Lowest level of a polyomino of 17 squares with hard, free and attractive walls

· · · · A ·
· · B C D ·
· E F G H ·
I J K L M N
O · · P Q ·

In the union of these 17 unit squares, a particle has the energy ∫|∇ψ|² + ∮αψ², so that ∂ψ/∂n + αψ = 0 on the boundary. Here α = −2 along the bottom of PQ; α = 0 (free, or Neumann) along the bottom of O, the top of E and the top of N; and α = ∞ (hard, ψ = 0) on every other wall. Bound the lowest eigenvalue λ, in the continuum, and decide its sign. Also bound s = ∫ψ² over the wall with α = −2, for the normalized ground state.

Bounds are rounded outwards (lower ones down, upper ones up). Gaps and the bounds on s come from the printed numbers.

Along a straight run of squares, the energy per unit probability is at least the lowest level of an interval with the same length and end coefficients.

direction | runs | length | α at the ends | level ≥
along x | A, O | 1 | ∞, ∞ | 9.869
along x | BCD | 3 | ∞, ∞ | 1.096
along x | EFGH | 4 | ∞, ∞ | 0.616
along x | IJKLMN | 6 | ∞, ∞ | 0.274
along x | PQ | 2 | ∞, ∞ | 2.467
along y | ADHMQ | 5 | −2, ∞ | −4.000
along y | BFK | 3 | ∞, ∞ | 1.096
along y | CGLP | 4 | −2, ∞ | −4.000
along y | EJ, IO | 2 | 0, ∞ | 0.616
along y | N | 1 | 0, ∞ | 2.467

No square's two runs are cheaper than L's, so slicing gives λ ≥ −3.726.

From above, try a piecewise bilinear ψ with these corner values:

 ·  ·  ·  ·  0  0  ·
 ·  ·  0  0  0  0  ·
 ·  0  0  0  0  0  ·
 0  0  0  0  0  0  0
 0  0  0  0  2  0  0
 0  0  ·  0 17  0  ·

Summed over A to Q, ∫|∇ψ|² = (0 + 0 + 0 + 0 + 0 + 0 + 0 + 0 + 0 + 0 + 0 + 16 + 16 + 0 + 0 + 1104 + 1104)/6 = 1120/3 and ∫ψ² = (0 + 0 + 0 + 0 + 0 + 0 + 0 + 0 + 0 + 0 + 0 + 16 + 16 + 0 + 0 + 1308 + 1308)/36 = 662/9. The integral of ψ² is 578/3 where α = −2. So λ ≤ −54/331 ≤ −0.1631.

Hersch's method gives each shared edge its own number p, and adds p∫ψ² over that edge to the energy on one side and −p∫ψ² on the other, which changes nothing in total. Each square then separates into intervals with these Robin coefficients at their ends (α at walls), and λ is at least the lowest square's level. The table gives each interval's two coefficients and its ground state, with rounded constants and coordinates measured within the square, and adds up the exact levels, each rounded down.

square | x ends: ground state | y ends: ground state | level ≥
A | (∞, ∞): sin(πx) | (−3.38, ∞): sinh(3.37(1−y)) | 9.869 − 11.371 = −1.502
B | (∞, −0.42): sin(1.25x) | (−1.87, ∞): sinh(1.76(1−y)) | 1.551 − 3.109 = −1.558
C | (0.42, 0.53): cos(0.937x − 0.42) | (−1.7, ∞): sinh(1.55(1−y)) | 0.877 − 2.418 = −1.541
D | (−0.53, ∞): sin(1.13(1−x)) | (−1.72, 3.38): sinh(1.68(1−y) + 0.55) | 1.284 − 2.824 = −1.540
E | (∞, −1.55): sinh(1.36x) | (0.33, 0): cos(0.545(1−y)) | −1.843 + 0.296 = −1.547
F | (1.55, −0.41): sin(0.603x + 0.37) | (−1.41, 1.87): sinh(1.38(1−y) + 0.95) | 0.363 − 1.915 = −1.552
G | (0.41, −0.02): cos(0.580x − 0.61) | (−1.39, 1.7): sinh(1.37(1−y) + 1.1) | 0.336 − 1.880 = −1.544
H | (0.02, ∞): sin(1.58(1−x)) | (−2.01, 1.72): cosh(2.02(1−y) + 1.3) | 2.507 − 4.063 = −1.556
I | (∞, −2.81): sinh(2.79x) | (3.37, ∞): sin(2.50(1−y)) | −7.778 + 6.264 = −1.514
J | (2.81, −1.84): sinh(1.82x + 0.77) | (∞, −0.33): sin(1.33y) | −3.311 + 1.761 = −1.550
K | (1.84, −2.48): cosh(2.49x + 0.95) | (∞, 1.41): sin(2.15y) | −6.176 + 4.626 = −1.550
L | (2.48, 0.02): sin(1.15x + 0.44) | (−1.68, 1.39): cosh(1.69(1−y) + 1.2) | 1.329 − 2.861 = −1.532
M | (−0.02, 2.08): sin(1.08(1−x) + 0.48) | (−1.66, 2.01): sinh(1.65(1−y) + 1.2) | 1.155 − 2.716 = −1.561
N | (−2.08, ∞): sinh(2.01(1−x)) | (∞, 0): sin(πy/2) | −4.025 + 2.467 = −1.558
O | (∞, ∞): sin(πx) | (0, −3.37): cosh(3.38y) | 9.869 − 11.410 = −1.541
P | (∞, 0): sin(πx/2) | (−2, 1.68): cosh(2.01(1−y) + 1.2) | 2.467 − 4.026 = −1.559
Q | (0, ∞): cos(πx/2) | (−2, 1.66): cosh(2.01(1−y) + 1.2) | 2.467 − 4.028 = −1.561

Hence λ ≥ −1.561, set by M and Q. Subdividing tightens this. Each row below uses the optimal p on its grid for the lower bound, and Rayleigh–Ritz with piecewise biquadratic functions for the upper one. The best trial state's kinetic energy is 6.40. Graded parts grow as 1:3:5:… from both ends.

parts per side | numbers p | functions | lower | upper | gap/kinetic energy | time
1 | 22 | 51 | −1.559 | −1.462 | 1.5% | 9 ms
2 equal | 112 | 241 | −1.551 | −1.536 | 0.23% | 30 ms
4 graded | 496 | 1029 | −1.5465 | −1.5426 | 0.061% | 60 ms
8 graded | 2080 | 4237 | −1.54493 | −1.54404 | 0.014% | 0.2 s
16 graded | 8512 | 17181 | −1.54443 | −1.54417 | 0.0041% | 0.8 s

The attraction pulls λ below zero, which the bilinear trial state is the first to prove.

If α = −2 is changed to β, the old ground state shows that the new level is at most −1.54417 + (β + 2)s.

β | lower | upper | hence
−3 | −6.5337 | −6.5334 | s ≤ 4.99
−2.2 | −2.3798 | −2.3794 | s ≤ 4.18
−1.8 | −0.79293 | −0.79226 | s ≥ 3.75
−1 | 1.2283 | 1.2349 | s ≥ 2.77

The best biquadratic trial state has s = 3.97.